An electron in a plane with charges 2 and −1 at a separation of 0.2: a lower bound from the local energy, built term by term

An electron moves in the xz plane around two fixed point charges on the z axis: A, of charge 2, at z = −0.1, and B, of charge −1, at z = 0.1. Its distances are a from A and b from B. E is the ground-state energy. In atomic units, without the constant Coulomb energy between A and B,
  H = −∇²/2 + V, with V = 1/b − 2/a.
A large variational calculation gives E ≈ −3.73766 (computed), and the continuum starts at 0. The task is to prove a lower bound without a basis set.

Use the elliptic coordinates λ = 5(a + b) and μ = 5(a − b), and let p = λ² − μ², so that λ ≥ 1, −1 ≤ μ ≤ 1 and V = 30μ/p − 10λ/p. The lowest state is unique and has no nodes, so it is a function of λ and μ. With Δ = ∇²,
  |∇λ|² = 100(λ² − 1)/p, |∇μ|² = 100(1 − μ²)/p, ∇λ·∇μ = 0, Δλ = 100λ/p, Δμ = −100μ/p.

The local energy of φ = exp(−S) is
  W = Hφ/φ = V + ΔS/2 − |∇S|²/2.
For any state ψ of this form, integration by parts gives ⟨ψ|H − W|ψ⟩ = ∫|∇ψ − ψ∇φ/φ|²/2 ≥ 0, so E ≥ inf W (Barta's inequality). Here S must be finite inside the region. It may have cusps, but no kink across a line, which would add a delta function to W. W is concave in the coefficients of S, so optimizing them is a convex problem with one constraint for each configuration, and only a few constraints are active. Adding a multiple of f to S changes W at the rate Δf/2 − ∇S·∇f. It can raise the best bound by at most its coefficient times the sum of these rates, weighted by the active constraints' Lagrange multipliers. Limits are for ε → 0⁺. Where W diverges, the constraint is that its leading coefficient is not negative, and the rates are those of that coefficient. The rates use the printed coefficients. Multipliers and optimized values are only computed. The multipliers add up to 1, apart from those where W diverges, and negligible ones are left out. “Proved” means that W ≥ the bound, with its denominators cleared, was verified rigorously for all configurations by Bernstein subdivision. Proved bounds are rounded down, and the gaps and their percentages come from the bounds and E as printed.

Start with S = αλ + βμ, for which
  W = −50α²(λ² − 1)/p − 50β²(1 − μ²)/p + 10(5α − 1)λ/p + 10(3 − 5β)μ/p.
With β = 0.47 and α = 0.344, E ≥ −6 is proved, which leaves a gap of 2.3 to the computed E.
At the optimum, the active constraints are:
  (1) λ = 1/ε + 1, μ = 1 (far away, on the axis, on the side of B): W → −50α², multiplier 0.69
  (2) λ = 1, μ = −0.6 (between A and B, 0.040 from A): W = −50β² + 625α/8 + 375β/8 − 175/4, multiplier 0.31
Constraint (2) lies on λ = 1, where
  W = −50β² + 10(5α − 1)/(1 − μ²) + 10(3 − 5β)μ/(1 − μ²).

Each new term comes from a scan of simple ones, with constants sized from the variational wave function. Every candidate in turn is added, with all the coefficients roughly optimized, and one is picked by how much of the gap it closes, with a penalty for a long Δf. The other candidates shown are sampled afterwards, favouring those that gain, but leaving out any that beat it or nearly tie. Pairs of the candidates shown are tried too, though some may be skipped. A pair is kept only if it looks clearly better than those tried that include the term picked and have no tiny coefficient. The search also tries dropping a term that it added earlier, or changing any constant in it. These tries are reported only when they are adopted.

Round 1. About 45 candidates are tried for a term γf, including these:
  f = ln(3 − μ²), Δf = (200(2μ² − 1)/(3 − μ²) + 400(μ⁴ − μ²)/(3 − μ²)²)/p.
  f = ln(3 + λ), Δf = (100λ/(3 + λ) − 100(λ² − 1)/(3 + λ)²)/p.
  f = μ³, Δf = 300(2μ − 3μ³)/p.
  f = ln(1 + λ − μ), Δf = 100/((1 + λ − μ)²(λ − μ)).
  f = μ², Δf = 200(1 − 2μ²)/p.
  f = 1/λ², Δf = 200(2/λ² − 3/λ⁴)/p.
  f = ln(2 + μ²), Δf = (200(1 − 2μ²)/(2 + μ²) + 400(μ⁴ − μ²)/(2 + μ²)²)/p.
With all the coefficients optimized again:
  f | rates at (1), (2) | weighted sum | best γ | bound
  ln(3 − μ²) | 0, −48 | −15 | −0.049 | −5.48
  ln(3 + λ) | 0, 20 | 6.2 | 0.33 | −4.53
  μ³ | 0, −180 | −56 | −0.0072 | −5.60
  ln(1 + λ − μ) | 0, 23 | 7.1 | 0.17 | −4.80
  μ² | 0, 100 | 31 | 0.029 | −5.23
  1/λ² | 0, −160 | −50 | −0.018 | −5.41
  ln(2 + μ²) | 0, 30 | 9.3 | 0.085 | −5.25
Keep ln(3 + λ), so that S = αλ + βμ + γ ln(3 + λ).
With γ = 0.3, β = 0.46 and α = 0.286, E ≥ −4.57 is proved, which leaves a gap of 0.83.
At the optimum, the active constraints are:
  (1) λ = 3.1, μ = −0.6 (0.25 from A): multiplier 0.84
  (2) λ = 1, μ = −0.59 (between A and B, 0.041 from A): multiplier 0.16

Round 2. About 40 candidates are tried for a term δf, including these:
  f = 1/(3 + μ), Δf = (100μ/(3 + μ)² + 200(1 − μ²)/(3 + μ)³)/p.
  f = ln(3 − μ), Δf = (100μ/(3 − μ) − 100(1 − μ²)/(3 − μ)²)/p.
  f = 1/(1.5 + μ), Δf = (100μ/(1.5 + μ)² + 200(1 − μ²)/(1.5 + μ)³)/p.
  f = ln(2 + μ²).
  f = ln(3 + μ), Δf = (100(μ² − 1)/(3 + μ)² − 100μ/(3 + μ))/p.
With all the coefficients optimized again:
  f | rates at (1), (2) | weighted sum | best δ | bound
  1/(3 + μ) | 0.49, 7.3 | 1.6 | 0.32 | −4.21
  ln(3 − μ) | −0.28, −3.7 | −0.83 | −0.95 | −3.81
  1/(1.5 + μ) | 9.4, 130 | 29 | 0.0080 | −4.38
  ln(2 + μ²) | 2.0, 30 | 6.5 | 0.096 | −4.02
  ln(3 + μ) | −0.58, −8.9 | −1.9 | −0.31 | −4.16
Keep ln(3 − μ), so that S = αλ + βμ + γ ln(3 + λ) + δ ln(3 − μ).
With δ = −0.95, γ = 0.26, β = 0.2373 and α = 0.2602, E ≥ −3.812 is proved, which leaves a gap of 0.074.
At the optimum, the active constraints are:
  (1) λ = 3.3, μ = 0.1 (0.32 from B): multiplier 0.94
  (2) λ = 1, μ = 0.1 (between A and B, 0.090 from B): multiplier 0.06
  (3) λ = 1, μ = ε − 1 (at A): εW → 25α + 25β + 25γ/4 − 25δ/4 − 20, multiplier 0.35

Round 3. About 40 candidates are tried for a term ηf, including these:
  f = μ²/λ, Δf = 100(2/λ − 2μ²/λ³ − 3μ²/λ)/p.
  f = ln(5 + λ²), Δf = (200(2λ² − 1)/(5 + λ²) + 400(λ² − λ⁴)/(5 + λ²)²)/p.
  f = ln(0.5 + μ²), Δf = (200(1 − 2μ²)/(0.5 + μ²) + 400(μ⁴ − μ²)/(0.5 + μ²)²)/p.
  f = ln(3 − μ²).
  f = ln(1 + λ), Δf = (100λ/(1 + λ) − 100(λ² − 1)/(1 + λ)²)/p.
  f = 1/λ, Δf = 100(1/λ − 2/λ³)/p.
  f = μ⁴, Δf = 400(3μ² − 4μ⁴)/p.
With all the coefficients optimized again:
  f | rates at (1), (2), (3) | weighted sum | best η | bound
  μ²/λ | 2.5, 87, −75 | −19 | −0.0025 | −3.809
  ln(5 + λ²) | −7.2, 17, 8.3 | −2.8 | −0.019 | −3.760
  ln(0.5 + μ²) | 15, 160, −33 | 12 | 0.00042 | −3.808
  ln(3 − μ²) | −2.7, −30, 25 | 4.4 | 0.0025 | −3.804
  ln(1 + λ) | −5.30, 25.3, 12.5 | 0.91 | 0.067 | −3.756
  1/λ | 3.7, −51, −25 | −8.3 | −0.0059 | −3.774
  μ⁴ | 0.52, 5.8, −100 | −34 | −0.00021 | −3.805
Keep ln(1 + λ), so that S = αλ + βμ + γ ln(3 + λ) + δ ln(3 − μ) + η ln(1 + λ).
With η = 0.067, δ = −0.96, γ = 0.076, β = 0.23435 and α = 0.27325, E ≥ −3.7562 is proved, which leaves a gap of 0.019.
At the optimum, the active constraints are:
  (1) λ = 4.3, μ = −1 (on the axis, 0.33 from A): multiplier 0.679
  (2) λ = 1.3, μ = 0.1 (0.12 from B): multiplier 0.24
  (3) λ = 1.28, μ = −1 (on the axis, 0.028 from A): multiplier 0.08
  (4) λ = 4, μ = 0 (in the midplane): multiplier 0.001
Constraint (1) lies on μ = −1, where
  W = 50ηλ/((1 + λ)(λ² − 1)) − 50η/(1 + λ)² + 50γλ/((3 + λ)(λ² − 1)) − 50γ/(3 + λ)² + 5(20β − 5δ − 12)/(2(λ² − 1)) + 10(5α − 1)λ/(λ² − 1) − 50(α + η/(1 + λ) + γ/(3 + λ))².

Round 4. About 35 candidates are tried for a term ζf, including these:
  f = ln(1.5 − μ²), Δf = (200(2μ² − 1)/(1.5 − μ²) + 400(μ⁴ − μ²)/(1.5 − μ²)²)/p.
  f = ln(3 − μ²).
  f = 1/(3 + μ).
  f = μ⁴/λ², Δf = 600(2μ²/λ² − μ⁴/λ⁴ − 2μ⁴/λ²)/p.
  f = μ².
The rates are left out, because not all their weighted sums are reliable.
With all the coefficients optimized again:
  f | best ζ | bound
  ln(1.5 − μ²) | 0.00027 | −3.7516
  ln(3 − μ²) | 0.0023 | −3.7486
  1/(3 + μ) | −0.017 | −3.7461
  μ⁴/λ² | −0.00028 | −3.7547
  μ² | −0.0031 | −3.7410
Keep μ², so that S = αλ + βμ + γ ln(3 + λ) + δ ln(3 − μ) + η ln(1 + λ) + ζμ².
With ζ = −0.0031, η = 0.067, δ = −1.04, γ = 0.074, β = 0.20905 and α = 0.272923, E ≥ −3.7412 is proved, which leaves a gap of 0.0035.
At the optimum, the active constraints are:
  (1) λ = 4.3, μ = −0.8 (0.35 from A): multiplier 0.5
  (2) λ = 1.28, μ = −0.8 (0.048 from A): multiplier 0.21
  (3) λ = 4.3, μ = 0.5 (0.38 from B): multiplier 0.2
  (4) λ = 1.29, μ = 0.51 (0.078 from B): multiplier 0.09

Round 5. About 30 candidates are tried for a term κf, including these:
  f = ln(20 + λ²), Δf = (200(2λ² − 1)/(20 + λ²) + 400(λ² − λ⁴)/(20 + λ²)²)/p.
  f = ln(1.5 − μ), Δf = (100μ/(1.5 − μ) − 100(1 − μ²)/(1.5 − μ)²)/p.
  f = λ², Δf = 200(2λ² − 1)/p. It makes ε²W → −200κ² at λ = 1/ε + 1, μ = 0, so κ = 0.
  f = ln(2 + μ²).
  f = ln(λ² + μ²), Δf = 400/(λ² + μ²)².
  f = μ³.
With all the coefficients optimized again:
  f | rates at (1), (2), (3), (4) | weighted sum | best κ | bound
  ln(20 + λ²) | −3.7, 7.7, −3.6, 5.5 | −0.46 | −0.0021 | −3.7402
  ln(1.5 − μ) | −0.737, −13.2, 1.87, 24.7 | −0.54 | −0.0029 | −3.7397
  ln(2 + μ²) | −0.37, −6.6, −0.32, −5.1 | −2.1 | −0.00094 | −3.7394
  ln(λ² + μ²) | −12, 28, −13, 16 | −1.3 | −0.00016 | −3.7409
  μ³ | −2.4, −43, 3.2, 41 | −5.9 | −0.00038 | −3.7392
Keep μ³, so that S = αλ + βμ + γ ln(3 + λ) + δ ln(3 − μ) + η ln(1 + λ) + ζμ² + κμ³.
With κ = −0.00037, ζ = −0.0053, η = 0.067, δ = −1.08153, γ = 0.074, β = 0.195392 and α = 0.272834, E ≥ −3.73929 is proved, which leaves a gap of 0.0016.
At the optimum, the active constraints are:
  (1) λ = 4.3, μ = −1 (on the axis, 0.33 from A): multiplier 0.606
  (2) λ = 1.28, μ = −0.46 (0.082 from A): multiplier 0.2
  (3) λ = 4.3, μ = −0.5 (0.38 from A): multiplier 0.07
  (4) λ = 1.29, μ = 0.71 (0.058 from B): multiplier 0.06
  (5) λ = 1.3, μ = −1 (on the axis, 0.030 from A): multiplier 0.06
  (6) λ = 4, μ = 0.7 (0.33 from B): multiplier 0.004

Round 6. About 25 candidates are tried for a term νf, including these:
  f = ln(1.5 − μ²).
  f = 1/λ².
  f = ln(λ² + μ²).
  f = μ⁵, Δf = 500(4μ³ − 5μ⁵)/p.
  f = 1/λ.
One more from the sample is left out, because its weighted sum of rates is unreliable.
With all the coefficients optimized again:
  f | rates at (1), (2), (3), (4), (5), (6) | weighted sum | best ν | bound
  ln(1.5 − μ²) | 11, −66, −5.2, −2.5, 290, −0.29 | 10 | 0.000014 | −3.73917
  1/λ² | 1.3, 21, 1.3, 27, 48, 1.6 | 9.6 | 0.00011 | −3.73849
  ln(λ² + μ²) | −12.5, 52.7, −12.3, 2.32, −3.21, −13.4 | 2.0 | no gain (meaning under about 1% of what is left to gain)
  μ⁵ | 14, −57, −5.4, 78, 360, 6.0 | 23 | 0.000014 | −3.73902
  1/λ | 2.2, 2.7, 2.1, 4.2, 8.7, 2.5 | 2.8 | 0.00042 | −3.73837
Keep 1/λ, so that S = αλ + βμ + γ ln(3 + λ) + δ ln(3 − μ) + η ln(1 + λ) + ζμ² + κμ³ + ν/λ.
With ν = 0.0004, κ = −0.00037, ζ = −0.0053, η = 0.0704, δ = −1.08159, γ = 0.06726, β = 0.19537 and α = 0.273129, E ≥ −3.7384 is proved, which leaves a gap of 0.00074.

In all, S = 0.273129λ + 0.19537μ + 0.06726 ln(3 + λ) − 1.08159 ln(3 − μ) + 0.0704 ln(1 + λ) − 0.0053μ² − 0.00037μ³ + 0.0004/λ
gives E ≥ −3.7384. The gap is 0.033% of the first one, and 0.020% of the binding energy. Optimized, all the terms give −3.73837, and leaving out one that was added earlier would give:
  without ln(3 + λ): −3.763
  without ln(3 − μ): −3.795
  without ln(1 + λ): −3.758
  without μ²: −3.7432
  without μ³: −3.7402